Exactly solvable pieces for the spin-1/2 Heisenberg model on a modulated kagome lattice, J = (1, 1/2, 1/4)

Spins 1/2 sit on an infinite kagome lattice with a periodic pattern of couplings. Its 2D cell has twelve sites (A1 to A6, B1 to B6), and B5(1,−1) is B5 shifted by (1,−1) cells. Each cell's 24 bonds form three symmetry classes:
class 1, J₁ = 1: A1–A2, A1–A6, A2–A3, A3–A4, A4–A5, A5–A6 (making hexagons)
class 2, J₂ = 1/2: B1–B5(1,−1), B1–B6(0,−1), B2–B3(−1,0), B2–B4(0,−1), B3–B4(1,−1), B5–B6(−1,0) (making triangles)
class 3, J₃ = 1/4: A1–B2, A1–B5, A2–B1, A2–B2, A3–B1, A3–B3, A4–B3, A4–B6, A5–B4, A5–B6, A6–B4, A6–B5 (making dodecagons)
H = Σ J Sᵢ·Sⱼ counts each bond once, with ħ = 1. Bound the ground-state energy per site, e.

Decimal bounds are rounded outwards (lower ones down, upper ones up). Gaps and percentages come from the printed numbers.

Let cₖ be the mean of ⟨S·S⟩ over class k. The classes have 1/2, 1/2 and 1 bonds per site, so e = (1/2)c₁ + (1/4)c₂ + (1/4)c₃. An operator inequality on a small piece, averaged over its symmetry copies, constrains c₁, c₂ and c₃ in any state. Minimizing e under such constraints gives a lower bound. A piece's sites are numbered as listed, and a sum of spins shares its letter with its quantum number.

Single bonds allow −3/4 ≤ c₁, c₂, c₃ ≤ 1/4, so e ≥ −3/4, with the optimum c = (−3/4, −3/4, −3/4).

Stars.
(a) On the two-arm star {B1, B6(0,−1), B5(1,−1)}, K = S₂+S₃ and T = S₁+K give S₁·K = (1/2)T(T+1) − (1/2)K(K+1) − 3/8, with minimum −1 at (K, T) = (1, 1/2) (next 0 at (0, 1/2), then 1/2 at (1, 3/2)). Its two bonds of class 2 give 2c₂ ≥ −1, which the last optimum's −3/2 violates.
(b) On the three-arm star {A1, A2, A6, B2}, K = S₂+S₃+S₄ and T = S₁+K give S₁·K = (1/2)T(T+1) − (1/2)K(K+1) − 3/8, with minimum −5/4 at (K, T) = (3/2, 1) (next −3/4 at (1/2, 0), then 1/4 at (1/2, 1)). Its bonds 1–2, 1–3 (class 1) and 1–4 (class 3) give 2c₁ + c₃ ≥ −5/4, which the last optimum's −9/4 violates.
By (a) and (b), e = (1/8)(2c₂) + (1/4)(2c₁ + c₃) ≥ −1/8 − 5/16 = −7/16, now at c = (−1/2, −1/2, −1/4).

Simplices.
(c) On the triangle {B1, B6(0,−1), B5(1,−1)}, T = S₁+S₂+S₃ gives S₁·S₂ + S₁·S₃ + S₂·S₃ = (1/2)T(T+1) − 9/8, with minimum −3/4 at T = 1/2 (next 3/4 at 3/2). Its three bonds of class 2 give 3c₂ ≥ −3/4, which the last optimum's −3/2 violates.
(d) The triangle {A1, A2, B2} has the levels of (c). Its bonds 1–2 (class 1) and 1–3, 2–3 (class 3) give c₁ + 2c₃ ≥ −3/4, which the last optimum's −1 violates.
The new optimum also rests on a piece of an earlier kind.
(e) The two-arm star {A1, A2, A6} has the levels of (a). Its two bonds of class 1 give 2c₁ ≥ −1, which the last optimum's −1 just meets.
By (e), (c) and (d), e = (3/16)(2c₁) + (1/12)(3c₂) + (1/8)(c₁ + 2c₃) ≥ −3/16 − 1/16 − 3/32 = −11/32, now at c = (−1/2, −1/4, −1/8).

Pieces with weighted inner bonds.
(f) On the tailed triangle {A1, A6, A2, B2}, K = S₃+S₄, L = S₂+K and T = S₁+L give 2S₁·L + S₃·S₄ = T(T+1) − L(L+1) + (1/2)K(K+1) − 3/2, with minimum −9/4 at (K, L, T) = (0, 1/2, 0) and (1, 3/2, 1) (next −5/4 at (1, 1/2, 0)). Its bonds 1–2, 1–3 (class 1) and 1–4, 3–4 (class 3), counted with their weights, give 4c₁ + 3c₃ ≥ −9/4, which the last optimum's −19/8 violates.
By (e), (c) and (f), e = (1/12)(2c₁) + (1/12)(3c₂) + (1/12)(4c₁ + 3c₃) ≥ −1/12 − 1/16 − 3/16 = −1/3, now at c = (−1/2, −1/4, −1/12).

Trial states give upper bounds.
Point the spins in a plane, with A1 at 0°, A2 at 165°, A3 at 0°, A4 at 195°, A5 at 30°, A6 at 195°, B1 at 270°, B2 at 270°, B3 at 105°, B4 at 300°, B5 at 105°, B6 at 300°, and turn them by 75° and 150° per cell along the two axes. Then c₁ = (1/4)cos 165°, c₂ = (1/4)cos 120° and c₃ = (1/8)cos 90° + (1/8)cos 105°, so e ≤ −0.1600.
Put A2, A4, A6, B4 and B6 down and A1, A3, A5, B1, B2, B3 and B5 up in every cell. Then 6 of 6, 4 of 6 and 6 of 12 bonds are antiparallel, so c = (−1/4, −1/12, 0) and e ≤ −7/48 < −0.1458.
On each antiparallel bond of class 1 or 2, with i up and j down, now apply exp(−2iθ SˣᵢSʸⱼ), and write s = sin θ, u = cos θ. These gates commute, and a partner of spin S shortens a site's mean spin by u^(2S). Summing 2S over a site's partners gives m = 2 (A1, A2, A3, A4, A5, A6, B4, B6) and 1 (B1, B2, B3, B5). With g = uᵐ⁻¹, a gated bond's ⟨S·S⟩ is multiplied by gᵢgⱼ + s(gᵢ + gⱼ), and any other's by u^(2S) for each partner that its ends don't share:
  c₁ = −(1/4)u² − (1/2)su
  c₂ = 1/12 − (1/6)u − (1/6)s − (1/6)su
  c₃ = 0
At s = 0.56, c ≈ (−0.4036, −0.2254, 0) and e ≤ −0.2581.
Or isolate the bonds {A1, A2}, {A3, A4} and {A5, A6} and the bonds {B1, B6(0,−1)} and {B2, B3(−1,0)}, repeated in every cell, and leave the other two spins unpolarized. Rotation-averaged ground states make all other bonds vanish. So e ≤ (−3 × 3/4 − 2 × 3/8)/12 = −1/4 = −0.25.

Each row keeps the pieces above it, except in the last column. Gaps run from the exact fractions above to the −0.2581 of the gated state, relative to its magnitude.
pieces added | inequalities kept for these pieces (the strongest for each left side) | e ≥ | gap | e ≥ from these and single bonds
single bonds | 6 | −0.7500 | 191% | −0.7500
stars | 9 | −0.4375 | 70% | −0.4375
simplices | 2 | −0.3438 | 33% | −0.4375
pieces with weighted inner bonds | 20 | −0.3334 | 29% | −0.3685
The last column also rests on:
  c₁ − 4c₃ ≥ −3/4, from weights 1 (2–3) and −2 (1–2, 1–3) on the triangle {B1, A2, A3}
  c₁ + 3c₂ + 2c₃ ≥ −3/2, from weights 1 (1–2, 1–3, 1–4, 1–5, 2–3, 4–5) on the bow tie {B1, A2, A3, B6(0,−1), B5(1,−1)}
  for simplices, e = (3/8)c₁ + (1/12)(3c₂) + (1/8)(c₁ + 2c₃) ≥ −9/32 − 1/16 − 3/32 = −7/16
  for pieces with weighted inner bonds, e = (11/228)(c₁ − 4c₃) + (7/76)(4c₁ + 3c₃) + (1/12)(c₁ + 3c₂ + 2c₃) ≥ −11/304 − 63/304 − 1/8 = −7/19
Of the inequalities kept in all rows together, 23 aren't printed above, as no bound in the table needs them.

So −0.3334 ≤ e ≤ −0.2581. The gated state leaves slack 0.1928 in (e), 0.0738 in (c) and 0.6356 in (f). Multiplied by 1/12, 1/12 and 1/12, that is 21%, 8% and 70% of the gap of 0.0753 (99% in all, owing to rounding). With e ≤ −0.2581, single bonds and the lettered inequalities force −0.500 ≤ c₁ ≤ −0.271; −0.250 ≤ c₂ ≤ 0.051; −0.240 ≤ c₃ ≤ 0.218. Separable pairs have c₁ ≥ −1/4, so there are entangled bonds in class 1.